Ground-state bootstrap of a soft mode with two components

On the whole of ℝ², with ħ = 1, H = ½(p_x² + p_y²) + V and
  V = 3(x² + y²) − 0.25(x² + y²)² − 3x²y² + 0.1(x² + y²)³ + 0.5(x + y).
Bound the ground energy E₀ on both sides.

Bounds, including derived ones, are rounded outwards (lower ones down, upper ones up). Widths, growth factors and percentages come from the printed numbers, and keep two significant digits.

Expanded, V = 0.1x⁶ + 0.3x⁴y² + 0.3x²y⁴ + 0.1y⁶ − 0.25x⁴ − 3.5x²y² − 0.25y⁴ + 3x² + 3y² + 0.5x + 0.5y. The ground state is invariant under (x, y) → (y, x). The partial derivatives of V are
  V_x = 0.6x⁵ + 1.2x³y² + 0.6xy⁴ − x³ − 7xy² + 6x + 0.5
  V_y = 0.6x⁴y + 1.2x²y³ + 0.6y⁵ − 7x²y − y³ + 6y + 0.5
Stationarity, ⟨[H, O]⟩ = 0, gives
  O = xp_x: ⟨p_x²⟩ = 0.6⟨x⁶⟩ + 1.2⟨x⁴y²⟩ + 0.6⟨x²y⁴⟩ − ⟨x⁴⟩ − 7⟨x²y²⟩ + 6⟨x²⟩ + 0.5⟨x⟩
  O = p_x: 0.6⟨x⁵⟩ + 1.2⟨x³y²⟩ + 0.6⟨xy⁴⟩ − ⟨x³⟩ − 7⟨xy²⟩ + 6⟨x⟩ + 0.5 = 0
So E₀ = ⟨ε⟩, with ε = 0.4x⁶ + 1.2x⁴y² + 1.2x²y⁴ + 0.4y⁶ − 0.75x⁴ − 10.5x²y² − 0.75y⁴ + 6x² + 6y² + 0.75x + 0.75y.

Every state has ⟨O†O⟩ ≥ 0, and the ground state also has ⟨O†[H, O]⟩ ≥ 0, as O cannot lower its energy. For O = ∂_x + W, with a polynomial W, these are ⟨P⟩ ≥ 0 and ⟨N⟩ ≥ 0, where
  P = xV_x + W² − W_x, N = ½V_xx − 2WV_x + 0.5|∇W|², and likewise in the other variables.

From below:
  O = ∂_x + 0.25 + 2.1x − 0.15y + 0.05xy + 0.14y² + 0.07x³ + 0.12x²y − 0.81xy² + 0.03y³: P₁ = 0.6049x⁶ + 0.0168x⁵y + 1.101x⁴y² − 0.1902x³y³ + 1.2633x²y⁴ − 0.0486xy⁵ + 0.0009y⁶ + 0.007x⁴y + 0.0316x³y² − 0.0474x²y³ − 0.2238xy⁴ + 0.0084y⁵ − 0.706x⁴ + 0.483x³y − 10.4355x²y² + 0.383xy³ + 0.0106y⁴ + 0.035x³ + 0.27x²y + 0.168xy² − 0.027y³ + 10.2x² − 0.845xy + 0.9025y² + 1.55x − 0.125y − 2.0375
  O = ∂_y + 0.25 − 0.15x + 2.1y + 0.14x² + 0.05xy + 0.03x³ − 0.81x²y + 0.12xy² + 0.07y³: P₂ = 0.0009x⁶ − 0.0486x⁵y + 1.2633x⁴y² − 0.1902x³y³ + 1.101x²y⁴ + 0.0168xy⁵ + 0.6049y⁶ + 0.0084x⁵ − 0.2238x⁴y − 0.0474x³y² + 0.0316x²y³ + 0.007xy⁴ + 0.0106x⁴ + 0.383x³y − 10.4355x²y² + 0.483xy³ − 0.706y⁴ − 0.027x³ + 0.168x²y + 0.27xy² + 0.035y³ + 0.9025x² − 0.845xy + 10.2y² − 0.125x + 1.55y − 2.0375
  ε − 0.5P₁ − 0.5P₂ = 0.0971x⁶ + 0.0159x⁵y + 0.01785x⁴y² + 0.1902x³y³ + 0.01785x²y⁴ + 0.0159xy⁵ + 0.0971y⁶ − 0.0042x⁵ + 0.1084x⁴y + 0.0079x³y² + 0.0079x²y³ + 0.1084xy⁴ − 0.0042y⁵ − 0.4023x⁴ − 0.433x³y − 0.0645x²y² − 0.433xy³ − 0.4023y⁴ − 0.004x³ − 0.219x²y − 0.219xy² − 0.004y³ + 0.44875x² + 0.845xy + 0.44875y² + 0.0375x + 0.0375y + 2.0375
This is 2.003 plus a sum of squares, whose exact Gram matrix has size 10.
Hence E₀ ≥ 2.003.

From above:
  O = ∂_x + 4.2x − 0.3y − 0.1x²y + 0.1y³: N₃ = 0.12x⁷y + 0.12x⁵y³ − 0.12x³y⁵ − 0.12xy⁷ − 5.04x⁶ + 0.16x⁵y − 10.08x⁴y² − 0.48x³y³ − 5.04x²y⁴ + 1.76xy⁵ + 9.905x⁴ + 0.6x³y + 60.59x²y² − 5.4xy³ + 0.345y⁴ + 0.1x²y − 0.1y³ − 51.87x² + 2.76xy − 3.59y² − 4.2x + 0.3y + 11.865
  O = ∂_y − 0.3x + 4.2y + 0.1x³ − 0.1xy²: N₄ = −0.12x⁷y − 0.12x⁵y³ + 0.12x³y⁵ + 0.12xy⁷ + 1.76x⁵y − 5.04x⁴y² − 0.48x³y³ − 10.08x²y⁴ + 0.16xy⁵ − 5.04y⁶ + 0.345x⁴ − 5.4x³y + 60.59x²y² + 0.6xy³ + 9.905y⁴ − 0.1x³ + 0.1xy² − 3.59x² + 2.76xy − 51.87y² + 0.3x − 4.2y + 11.865
  −ε − 0.1N₃ − 0.1N₄ + 0.1V_x + 0.1V_y = 0.104x⁶ − 0.192x⁵y + 0.312x⁴y² + 0.096x³y³ + 0.312x²y⁴ − 0.192xy⁵ + 0.104y⁶ + 0.06x⁵ + 0.06x⁴y + 0.12x³y² + 0.12x²y³ + 0.06xy⁴ + 0.06y⁵ − 0.275x⁴ + 0.48x³y − 1.618x²y² + 0.48xy³ − 0.275y⁴ − 0.09x³ − 0.71x²y − 0.71xy² − 0.09y³ − 0.454x² − 0.552xy − 0.454y² + 0.24x + 0.24y − 2.273
This is −7 plus a sum of squares, whose exact Gram matrix has size 10.
Hence E₀ ≤ 7.

Give weight 1 to x and y and weight 3 to each momentum. Both conditions, for all O up to a total weight, and stationarity, for products of two such O, form a semidefinite program in the moments. Its least and greatest ⟨H⟩ bound E₀, and its duals are checked exactly. The width between the bounds is relative to the zero-point energy, E₀ − min V ≈ 2.22.

constraints | free moments | lower | upper | width | seconds
⟨V⟩ with position moments only | 15 | −0.0419 | none | — | 0.02
weight 3, without ⟨O†[H, O]⟩ ≥ 0 | 14 | 2.04 | none | — | 0.03
weight 3 (12 operators) | 19 | 2.04 | 5.81 | 1.7 | 0.06
weight 4 (21 operators) | 34 | 2.165 | 3.18 | 0.46 | 0.1
weight 5 (33 operators) | 52 | 2.1804 | 2.279 | 0.044 | 0.4
weight 6 (51 operators) | 70 | 2.18187 | 2.1911 | 0.0042 | 1
weight 7 (75 operators) | 97 | 2.1819870 | 2.18225 | 1.2×10⁻⁴ | 4
weight 8 (105 operators) | 130 | 2.18198828 | 2.1819955 | 3.3×10⁻⁶ | 12
weight 9 (145 operators) | 161 | 2.18198850 | 2.18198857 | 3.2×10⁻⁸ | 40

Trial states give E₀ ≤ 2.203 (Hartree product) and E₀ ≤ 2.18198854 (44 oscillator states a variable). The bootstrap's upper bound passes the first at weight 6.

With constraints left out at weight 6, each bound's distance from the opposite end of the best interval, [2.18198850, 2.18198854], grows by the factor in brackets:

restriction | lower | upper
momenta appear in no product | 2.1784 (×30) | 4.73 (×280)
no O above weight 3 mixes variables | 2.1785 (×29) | 2.33 (×16)
⟨O†O⟩ only without momenta | 1.43 (×6300) | 3.02 (×92)
⟨O†[H, O]⟩ ≥ 0 only to weight 5, stationarity kept | 2.18116 (×7.0) | 2.220 (×4.2)
⟨O†O⟩ only to weight 5 | 2.18117 (×6.9) | 2.246 (×7.0)

The same constraints bound other means. The further columns are uncertified.

mean of | certified at weight 6 | a loose optimum at weight 3, without ⟨O†[H, O]⟩ ≥ 0 | Hartree product state
x | [−0.1301, −0.1275] | −0.41 | −0.12
x² | [0.2679, 0.2733] | 0.72 | 0.25
xy | [0.0234, 0.0292] | 0.49 | 0.013
x⁴ | [0.216, 0.231] | 1.53 | 0.19
p_x² | [1.0199, 1.0267] | 0.89 | 1.04

The covariance of x and y is in [0.0064, 0.0130], so they are correlated. A Gaussian with variances 0.24 and 0.24, centred at (−0.11, −0.11), gives E₀ ≤ 2.2033, above the best upper bound by 0.96% of the zero-point energy. The harmonic approximation min V + ½Σω, with min V ≈ −0.042 and ω ≈ 2.41, 2.46, gives 2.393, which is provably too high.